Consistent marginals for the spin-½ Heisenberg chain of linked tetrahedra

Each cell n ∈ ℤ has spins aₙ, bₙ, cₙ and dₙ of length ½ (ħ = 1), and

H = Σₙ [aₙ·bₙ + aₙ·cₙ + aₙ·dₙ + bₙ·cₙ + bₙ·dₙ + cₙ·dₙ + 1.5 dₙ·aₙ₊₁].

Bound the ground-state energy per cell, e, by requiring a cluster's density matrix to look translation invariant.

Gaps and percentages come from the printed, rounded numbers.

On the consecutive sites a₁, b₁, c₁, d₁, a₂, b₂ (written a₁…b₂), sharing each term equally among its copies gives

K = (1/2) (a₁·b₁ + a₂·b₂) + a₁·c₁ + a₁·d₁ + b₁·c₁ + b₁·d₁ + c₁·d₁ + (3/2) d₁·a₂,

whose translates add up to H. The sectors of K begin at −2.375 for total spin 0 (5 multiplets), −2.125 for 1 (9), −0.996 for 2 (5) and 1.875 for 3 (1). So e ≥ −2.375 (bounds are verified and rounded outwards). Averaged over translations, the true state has the same reduced density matrix (marginal) on a₁b₁ and a₂b₂, and minimizing ⟨K⟩ under that condition raises the bound to −2.037. To see what matters, each row below requires one more operator to have the same mean on all its copies in the cluster. Each was picked for its gain and simplicity, from up to 13 tried at that step.

operator | copies' means in the previous optimal density matrix | e ≥ | part of the full gain so far
aₙ·bₙ | 0.25, −0.50 | −2.037 | 100%

The multipliers of these conditions add terms that cancel between translates. Rounded, they give the certificate

K′ = a₁·b₁ + a₁·c₁ + a₁·d₁ + b₁·c₁ + b₁·d₁ + c₁·d₁ + 1.5 d₁·a₂.

The cluster also holds b₂, which this operator leaves free but the sectors count. The sectors of K′ begin at −(11 + 2√7)/8 ≈ −2.0364 for total spin 0, −(11 + 2√7)/8 ≈ −2.0364 for 1, −0.965 for 2 and 1.875 for 3. So e ≥ −2.037.

Matrix-product states of bond dimension χ give e ≤ −1.87499 (χ = 2), −1.905 (χ = 4) and −1.951 (χ = 8 to 32). The best product state found has −0.875, so the correlation energy is about 1.076. The table's three lower bounds impose no condition, equal means for the terms of H, and equal marginals. The gap from the third to −1.951 is given relative to the correlation energy.

best cluster tried of each length | states | no condition | terms of H | marginals | gap | time
a₁…a₂ | 32 | −2.037 | −2.037 | −2.037 | 8.0% | 0.04 s
a₁…b₂ | 64 | −2.375 | −2.037 | −2.037 | 8.0% | 0.07 s
a₁…c₂ | 128 | −2.037 | −2.037 | −2.037 | 8.0% | 0.06 s
a₁…d₂ | 256 | −2.037 | −2.037 | −2.037 | 8.0% | 0.1 s
a₁…a₃ | 512 | −2.002 | −1.973 | −1.973 | 2.0% | 0.1 s
a₁…b₃ | 1024 | −2.166 | −1.973 | −1.973 | 2.0% | 0.3 s
a₁…c₃ | 2048 | −2.002 | −1.973 | −1.973 | 2.0% | 0.9 s
a₁…d₃ | 4096 | −1.987 | −1.973 | −1.973 | 2.0% | 4 s

Hence −1.973 ≤ e ≤ −1.951. The lower bound comes from the marginals on a₁…a₃, by a separate certificate that is not printed. On a₁…d₃, operators outside H add nothing to the digits of −1.973.

uncertified mean | optimum on 6 spins | on 12 | trial state
aₙ·bₙ | −0.145 | 0.000 | 0.000
aₙ·cₙ | −0.302 | 0.000 | 0.000
aₙ·dₙ | −0.139 | −0.246 | −0.171
bₙ·cₙ | −0.302 | −0.750 | −0.750
bₙ·dₙ | −0.139 | 0.000 | 0.000
cₙ·dₙ | −0.067 | 0.000 | 0.000
dₙ·aₙ₊₁ | −0.628 | −0.651 | −0.687

With coefficient g on O = dₙ·aₙ₊₁, equal marginals within a₁…c₃ and freshly optimized trial states with χ ≤ 16 give:

g | e ≥ | e ≤ | product state | gap | ⟨O⟩ at the optimum | in the trial state
0.375 | −1.5165 | −1.5145 | −0.5937 | 0.22% | −0.100 | −0.082
0.75 | −1.588 | −1.566 | −0.688 | 2.5% | −0.301 | −0.205
1.5 | −1.973 | −1.951 | −0.875 | 2.0% | −0.651 | −0.687
2.25 | −2.4924 | −2.4845 | −1.0625 | 0.56% | −0.718 | −0.726
3 | −3.0380 | −3.0341 | −1.2500 | 0.22% | −0.734 | −0.738